Two-mode Rabi model with a Stark term: lowest level of a sector

A doublet (σz = ±1, σ₊ = σ₋† = |↑⟩⟨↓|) couples to untruncated oscillators a and b. In units of a's quantum,
H = a†a + b†b + σz − 0.5σz a†a + 0.6(ab + a†b†)(σ₊ + σ₋).
Enclose the lowest energy E among the states that H connects to |0,0,↑⟩ (no quanta in a, none in b).

Bounds, which may include a small safety margin, are rounded outwards (lower ones down, upper ones up). Gaps, misses and percentage errors come from the printed numbers.

abσ₋ annihilates |0,0,↑⟩, and a†b†σ₋ and a†b†σ₊ alternately generate |0,0,↑⟩, |1,1,↓⟩, |2,2,↑⟩, |3,3,↓⟩, |4,4,↑⟩, …. In this chain d(n) = ⟨n|H|n⟩ and β(n) = ⟨n−1|H|n⟩², counting sites from 0.
|2j,2j,↑⟩: d(2j) = 2j + 2j + 1 − 0.5(2j) = 3j + 1, β(2j) = 0.36(2j)².
|2j+1,2j+1,↓⟩: d(2j+1) = (2j+1) + (2j+1) − 1 + 0.5(2j+1) = 5j + 1.5, β(2j+1) = 0.36(2j+1)².
Thus d = 1, 1.5, 4, 6.5, 7, 11.5, 10, 16.5, … and β = 0, 0.36, 1.44, 3.24, 5.76, 9, 12.96, 17.64, ….

For any weight q > 0, a link can lower the energy by at most qψ(n)² + (β/q)ψ(n−1)², by a completed square. So H ≥ diag R, with R(n) = d(n) − q(n) − β(n+1)/q(n+1) and q(0) = 0. The weights q(2j) = 0.9(2j) and q(2j+1) = 0.6(2j+1) give
R(2j) = 3j + 1 − 0.9(2j) − 0.6(2j+1) = 0.4,
R(2j+1) = 5j + 1.5 − 0.6(2j+1) − 0.4(2j+2) = 3j + 0.1.
So R = 0.4, 0.1, 0.4, 3.1, 0.4, … and E ≥ R(1) = 0.1.

Now keep sites 0 to 5 exact. For the tail, q(2j) = 1.25(2j) and q(2j+1) = 1.6(2j+1) give
R(2j) = 3j + 1 − 1.25(2j) − 0.225(2j+1) = 0.05j + 0.775,
R(2j+1) = 5j + 1.5 − 1.6(2j+1) − 0.288(2j+2) = 1.224j − 0.676.
Beyond site 5, R(n) ≥ R(6) = 0.925 ≥ x = 0.405, so there the pivots of H − x, eliminated inwards by p(n) = d(n) − x − β(n+1)/p(n+1), are at least q(n). From q(6) = 7.5, rounding down:
p(5): 11.095 − 12.96/7.5 → 9.367
p(4): 6.595 − 9/9.367 → 5.634
p(3): 6.095 − 5.76/5.634 → 5.072
p(2): 3.595 − 3.24/5.072 → 2.956
p(1): 1.095 − 1.44/2.956 → 0.607
p(0): 0.595 − 0.36/0.607 → 0.001
All are positive, so E ≥ 0.405. The state ψ = (50, −49, 20, −7, 3, −1) has Σψ² = 5360 and Σdψ² = 2500 + 3601.5 + 1600 + 318.5 + 63 + 11.5 = 8094.5, and the links subtract 2(2450√0.36 + 980√1.44 + 140√3.24 + 21√5.76 + 3√9) ≥ 5914.8, so ⟨H⟩ ≤ (8094.5 − 5914.8)/5360 ≤ 0.407.

The coupling lowers the level by S = d(0) − E ≈ 0.594. Each row is a separate certificate, whose pivots keep more digits than the worked ones.
last site kept | lower (pivots) | upper (chain cut there) | gap/S | time
1 | 0.36 | 0.61 | 0.42 | 4 ms
2 | 0.403 | 0.446 | 0.072 | 3 ms
4 | 0.4060 | 0.4077 | 0.0029 | 4 ms
6 | 0.406313 | 0.406358 | 7.6e-5 | 3 ms
8 | 0.40632405 | 0.40632503 | 1.6e-6 | 5 ms
10 | 0.406324297 | 0.406324317 | 3.4e-8 | 4 ms

The bound 0.1 misses by 52% of S, of which 62% is ⟨R⟩ − R(1) and 38% the dropped squares. Uncertified, ⟨a†a⟩ ≈ 0.637, ⟨b†b⟩ ≈ 0.637 and ⟨σz⟩ ≈ 0.076.

Second-order perturbation theory about site 0 gives 1 − 0.36/0.5 ≈ 0.280, which is too low by 21% of S. Fourth order adds (0.36/0.5²)(0.36/0.5 − 1.44/3) ≈ 0.346, and the sum, 0.626, is too high by 37% of S. Without the even links (rotating-wave approximation) the lowest level is in the pair |0,0,↑⟩, |1,1,↓⟩, at 1.25 − √(0.25² + 0.36) ≈ 0.6000, which is too high by 33% of S.

With the couplings scaled by λ, new round weights, and the miss and S taken from each row's upper bound:
λ | bound from the least R | E | its miss/S
0.25 | 0.95500 | [0.95621, 0.95622] | 2.8%
0.5 | 0.8200 | [0.8350, 0.8351] | 9.2%
1.5 | −1.80 | [−0.36, −0.35] | 107%